The best shape of cluster for the periodic Anderson model on the square lattice with diagonal bonds at n = 2

Spin-½ electrons move on an infinite two-dimensional lattice. Each site i also has a second orbital, labelled i′. The bond vectors, in the lattice basis, are of two types:
  α (sides): (1,0), (0,1), with t = 1
  β (diagonals): (1,1), (1,−1), with t = −0.5
Each site has eight bonds.

  H = −Σ_bonds t T_ij + Σ_sites [U₂ d_i′ + ε′ n_i′ − v T_ii′],

with T_ij = Σ_σ (c†_iσ c_jσ + h.c.), n_i = n_i↑ + n_i↓ and d_i = n_i↑ n_i↓. Here U₂ = 6, ε′ = −3 and v = 1. There are n = 2 electrons per site, and e is the ground-state energy per site.

Which of these clusters of four sites gives the highest lower bound on e? Sites are named by position, so 10 is the site at (1,0).
  (a) 00 02 11 21
  (b) 01 02 10 11
  (c) 00 01 02 11
  (d) 00 01 10 11

Bounds are rounded outwards (lower ones down, upper ones up). Gaps come from the printed numbers.

Averaging a ground state over the lattice's symmetries keeps its energy and gives equivalent terms equal means. So if a cluster operator h has the same total coefficient, for each type of term, as one cell of H − μ Σ (n_i + n_i′), then e − 2μ = ⟨h⟩, which is at least the lowest level λ of h over all sectors of particle number and Sᶻ. Each bound has its own best μ, and a cluster's means refer to a mixture of the lowest states of h with the right density. A cell has two α bonds and two β bonds, so with the sites numbered as listed, equal weights are:
cluster | bonds | shape | weight of a bond (α, β) | of a site
(a) | α 34, β 13 23 | star | 2, 1 | 1/4
(b) | α 12 14 34, β 13 24 | two triangles | 2/3, 1 | 1/4
(c) | α 12 23 24, β 14 34 | two triangles | 2/3, 1 | 1/4
(d) | α 12 13 24 34, β 14 23 | complete graph | 1/2, 1 | 1/4

Upper bounds come from trial states. Uncorrelated sites, filled at random so as to minimize just the on-site terms, have energy −4. A Hartree–Fock state in a quadrupled cell (local spins up to 0.46 per orbital, hardly any net spin) gives e ≤ −4.9773. Separate strips holding 5/8 of the bonds, in matrix-product states of bond dimension 50, give e ≤ −4.7904. A gap is the distance from a lower bound to −4.9773, relative to the energy −4 + 4.9773 = 0.9773 gained over the uncorrelated sites.

Each bound is at its best μ. N lists the particle numbers in one optimal mixture, with uncertified probabilities.
cluster | equal weights | optimized weights | gap | N | seconds
(a) | −7.7735 | −7.4273 | 251% | 7 (0.027), 8 (0.938), 9 (0.029), others (0.006) | 25
(b) | −6.3826 | −6.1569 | 121% | 8 | 9
(c) | −6.3208 | −6.1045 | 115% | 8 | 11
(d) | −5.7180 | −5.7180 | 76% | 8 | 3

Cluster (d) is best either way. Here a cluster with more bonds always gives the better optimized bound. Reweighting helps (a) most, by 0.3462.

The weights of (a), at μ = 0, round to
  h = −0.73 T_33′ − 0.27 T_44′ − 2 T_34 + (T_13 + T_23)/2 + 3.89 d_3′ + 2.11 d_4′ − 1.94 n_3′ − 1.06 n_4′.
With 0, 1, 2, … electrons the lowest levels are about 0.00, −2.59, −5.00, −6.39, −7.410, −7.427, −7.427, −7.427, −7.427, −7.427, −7.427, −7.427, −7.410, −6.40, −5.00, −2.59, 0.00. The proved minimum gives e ≥ −7.4273.

The weights of (c), at μ = −0.8, round to
  h = −0.08(T_11′ + T_33′)/2 − 0.58 T_22′ − 0.34 T_44′ − 1.28(T_12 + T_23)/2 − 0.72 T_24 + (T_14 + T_34)/2 + 0.48(d_1′ + d_3′)/2 + 3.41 d_2′ + 2.11 d_4′ − 0.19(n_1′ + n_3′)/2 − 1.23 n_2′ − 0.78 n_4′ + 0.03(n_1 + n_3)/2 + 0.37 n_2 + 0.4 n_4.
The levels are about 0.00, −1.50, −2.43, −3.34, −3.96, −4.29, −4.40, −4.497, −4.504, −4.500, −4.464, −4.32, −4.16, −2.92, −1.32, 0.74, 3.20. The proved minimum gives e ≥ −4.5045 − 0.8 × 2 = −6.1045.

For (d) the weights, at μ = −1.09, round to
  h = −(T_11′ + T_22′ + T_33′ + T_44′)/4 − 2(T_12 + T_13 + T_24 + T_34)/4 + (T_14 + T_23)/2 + 6(d_1′ + d_2′ + d_3′ + d_4′)/4 − 1.91(n_1′ + n_2′ + n_3′ + n_4′)/4 + 1.09(n_1 + n_2 + n_3 + n_4)/4.
The levels are about 0.00, −0.63, −1.26, −1.90, −2.45, −2.84, −3.24, −3.46, −3.538, −3.496, −3.45, −2.51, −1.45, −0.39, 0.66, 2.51, 4.36. The proved minimum gives e ≥ −3.5380 − 1.09 × 2 = −5.7180.

The gap 0.7407 of (d) splits among the terms of H by the difference of their uncertified means:
term | coefficient per site | mean in the bound | in the best trial state | part of the gap
T_ii′ | −1 | 1.0764 | 0.5601 | 0.516
T_ij on α bonds | −2 | 0.7297 | 0.7342 | −0.009
T_ij on β bonds | 1 | −0.7297 | −0.1709 | 0.559
d_i′ | 6 | 0.0335 | 0.0285 | −0.030
n_i′ | −3 | 0.8846 | 0.9829 | −0.295

Two shapes can share H, each adding its own λ. Pairing (d) with (c) gains nothing at this precision. No other pair was tried.

Result: −5.7180 ≤ e ≤ −4.9773, a gap of 76%. The lower bound comes from cluster (d), as worked above.

With U₂ set to zero, the optimized bounds become (a) −8.1534, (b) −7.2222, (c) −7.2208 and (d) −6.9820, so the lead is unchanged.